A moment bootstrap for the extended Hubbard model on the square lattice of columnar dimers at n = 2/3

Spin-½ electrons move on an infinite two-dimensional lattice with sites A and B in each cell. Each cell's bonds, with the far end's cell offset in brackets, are of three types:
  α (dimers): A–B, with t = 1, V = 3
  β (between dimers): B–A(1,0), with t = 0.8, V = 2.4
  γ (between dimers): A–A(0,1), B–B(0,1), with t = 0.8, V = 2.4
Each site has four bonds.

  H = Σ_bonds [−t T_ij + V n_i n_j] + Σ_sites U d_i,

with T_ij = Σ_σ (c†_iσ c_jσ + h.c.), n_i = n_i↑ + n_i↓ and d_i = n_i↑ n_i↓. Here U = 8. There are n = 2/3 electrons per site, or 4/3 per cell, and e is the ground-state energy per site. Which families of operators raise the lower bound on e most?

Bounds on e are rounded outwards (lower ones down, upper ones up). Gaps and percentages come from the rounded bounds.

For any operators O_a, the matrix ⟨O_a† O_b⟩ is positive semidefinite. The expectation values (moments) of a ground state averaged over the symmetries of H obey this. So the least energy of all symmetric moments that do, and that have the given density, is a lower bound, which a sum of squares certifies. Sites are named by position, so B10 is site B of cell (1,0). The equation of motion
  [c↑(A11), H] = −0.8 [c↑(B01) + c↑(A10) + c↑(A12)] + 8 n↓(A11) c↑(A11) − c↑(B11) + 2.4 [n(B01) + n(A10) + n(A12)] c↑(A11) + 3 n(B11) c↑(A11)
suggests which O to try.

Positive density matrices on single bonds, kept throughout, give e ≥ −0.7648. At that optimum the amplitudes g = ⟨c†_i↑ c_j↑⟩ around a site have Σg² = 4 × 0.3312² ≈ 0.439, above Pauli's limit ⟨n↑⟩(1 − ⟨n↑⟩) = 0.333 × 0.667 ≈ 0.222. Operators are taken from windows: those of radius 0 to 2, counted in bonds, around the site A00 hold 1, 5 and 13 sites. Taking as O every c_i and c†_i in the largest window gives −0.0931. That optimum has Σg² = 4 × 0.211² ≈ 0.178. The site is empty, spin up, spin down or doubly occupied with probabilities 0.497, 0.1695, 0.1695 and 0.164, for which Cauchy–Schwarz allows 0.1695(√0.497 + √0.164)² ≈ 0.209. Adding b_iσ = (2n_i,−σ − 1)c_iσ gives −0.0165. With windows of radius 0, 1 and 2 this bound is −0.7648, −0.1741 and −0.0165.

Upper bounds come from trial states. Uncorrelated sites, filled at random so as to minimize just the on-site terms, have energy 34/15. A Hartree–Fock state in a doubled cell (local spins up to 0.36, a net spin of 0.17 per site, densities that differ by up to 1.08 on equivalent sites) gives e ≤ 0.9208. Separate strips holding 7/8 of the bonds, in matrix-product states of bond dimension 50, give e ≤ 1.0514. A gap is the distance from a lower bound to 0.9208, relative to the energy 34/15 − 0.9208 ≈ 1.3459 gained over the uncorrelated sites.

Each round now tries every remaining family and keeps the best. One-site operators fill the window of radius 2, and the others that of radius 1, which has 4 bonds. Here a pair i, j is a bond; a triple i, j, k is any three connected sites; l is two bonds from i; ñ_i = n_i − 1; S is the spin. Adjoints and all spin components are included. The 3-site ρ is the density matrix of the sites A00 B00 A01, A00 B00 A10, B00 B01 A10 and A00 A01 A02. A ground state also has ⟨[H, O]⟩ = 0, which is tried for number-conserving O of low degree whose equation needs no new moments. Each entry is the rise of the rounded lower bound, in percent of the distance 0.9373 from −0.0165 to the upper bound, and 0 stands for anything under 0.05.
family | new moments at first | round 1 | round 2 | round 3 | round 4 | round 5 | round 6
{n_i, n_i², S_i, c†_i c_j} | 138 | 20.3 | 4.9 | 2.9 | 2.2 | 2.6 | kept
{c_i c_i, c_i c_j} | 43 | 1.8 | 0 | 0.4 | 0.5 | 0 | 0
ñ_i c_j | 88 | 34.7 | kept | kept | kept | kept | kept
S_i c_j | 88 | 1.2 | 8.7 | 3.8 | 3.0 | kept | kept
c†_i c_j c_j | 85 | 1.8 | 1.3 | 3.1 | 1.3 | 1.2 | 0.9
S_i S_j | 8 | 0 | 0 | 0 | 0 | 0 | 0.5
S_i b_j | 88 | 1.3 | 0.8 | 2.3 | 2.2 | 1.2 | 0.5
ñ_i b_j | 88 | 31.1 | 7.3 | 5.1 | kept | kept | kept
c†_i c_j c_k | 504 | 0 | 11.2 | kept | kept | kept | kept
c†_i c_l | 36 | 0 | 0 | 0 | 0 | 0 | 1.6
c_i c_l | 25 | 0 | 0 | 0 | 0 | 0 | 0
S_i S_l | 17 | 0 | 0 | 0 | 0 | 0 | 0
3-site ρ | 267 | 22.5 | 11.1 | 4.6 | 2.2 | 2.4 | 1.7
⟨[H, O]⟩ = 0 | 0 | no equations | 0 | 0.1 | 0.5 | 0.3 | 0.9
Once ñ_i c_j is in, the gain from c†_i c_j c_k grows from 0% to 11.2%. Once ñ_i c_j is in, the gain from S_i c_j grows from 1.2% to 8.7%. Most of what ñ_i b_j offered in round 1 is also supplied by ñ_i c_j. Most of what {n_i, n_i², S_i, c†_i c_j} offered in round 1 is also supplied by ñ_i c_j.

In the ladder each row adds to those above it. The last columns are some uncertified means at one optimum. Sums and limits use their unrounded values.
added | moments | largest matrix | seconds for this solve alone | lower bound | gap | d_i | T_ij on α | T_ij on β | T_ij on γ | n_i n_j on γ | Σg² | its Cauchy–Schwarz limit
bonds only | 26 | 4 | <0.1 | −0.7648 | 125% | 0.097 | 1.325 | 1.325 | 1.325 | 0.140 | 0.439 | 0.221
c_i | 43 | 13 | <0.1 | −0.0931 | 75% | 0.164 | 0.844 | 0.842 | 0.843 | 0.006 | 0.178 | 0.209
b_i | 81 | 26 | <0.1 | −0.0165 | 70% | 0.136 | 0.860 | 0.854 | 0.807 | 0.062 | 0.173 | 0.219
ñ_i c_j | 169 | 34 | <0.1 | 0.3084 | 46% | 0.112 | 0.776 | 0.653 | 0.637 | 0.115 | 0.115 | 0.222
c†_i c_j c_k | 690 | 70 | 1 | 0.4137 | 38% | 0.090 | 0.736 | 0.625 | 0.620 | 0.161 | 0.106 | 0.220
ñ_i b_j | 810 | 78 | 1 | 0.4616 | 34% | 0.086 | 0.759 | 0.630 | 0.625 | 0.180 | 0.110 | 0.219
S_i c_j | 868 | 86 | 2 | 0.4898 | 32% | 0.084 | 0.734 | 0.637 | 0.624 | 0.186 | 0.108 | 0.218
{n_i, n_i², S_i, c†_i c_j} | 965 | 86 | 2 | 0.5144 | 30% | 0.081 | 0.688 | 0.609 | 0.610 | 0.187 | 0.099 | 0.218
3-site ρ | 1045 | 86 | 3 | 0.5300 | 29% | 0.080 | 0.702 | 0.628 | 0.627 | 0.198 | 0.105 | 0.217
all the others at once | 1333 | 102 | 4 | 0.5628 | 27% | 0.088 | 0.696 | 0.607 | 0.610 | 0.187 | 0.100 | 0.219

From the bound 0.5300 after round 6, leaving out c_i costs 0.0966; ñ_i c_j costs 0.0553; ñ_i b_j costs 0.0296; S_i c_j costs 0.0252; b_i costs 0.0180; {n_i, n_i², S_i, c†_i c_j} costs 0.0179; 3-site ρ costs 0.0156; c†_i c_j c_k costs 0.0054.

The gap 0.3580 of the best bound splits among the terms of H by the difference of their uncertified means:
term | coefficient per site | mean in the bound | in the best trial state | part of the gap
d_i | 8 | 0.08801 | 0.11928 | 0.2502
T_ij on α bonds | −0.5 | 0.69628 | 0.48994 | 0.1032
n_i n_j on α bonds | 1.5 | 0.17800 | 0.12406 | −0.0809
T_ij on β bonds | −0.4 | 0.60702 | 0.36884 | 0.0953
n_i n_j on β bonds | 1.2 | 0.18619 | 0.13704 | −0.0590
T_ij on γ bonds | −0.8 | 0.61037 | 0.39278 | 0.1741
n_i n_j on γ bonds | 2.4 | 0.18651 | 0.13448 | −0.1249

Result: 0.5628 ≤ e ≤ 0.9208, a gap of 27%.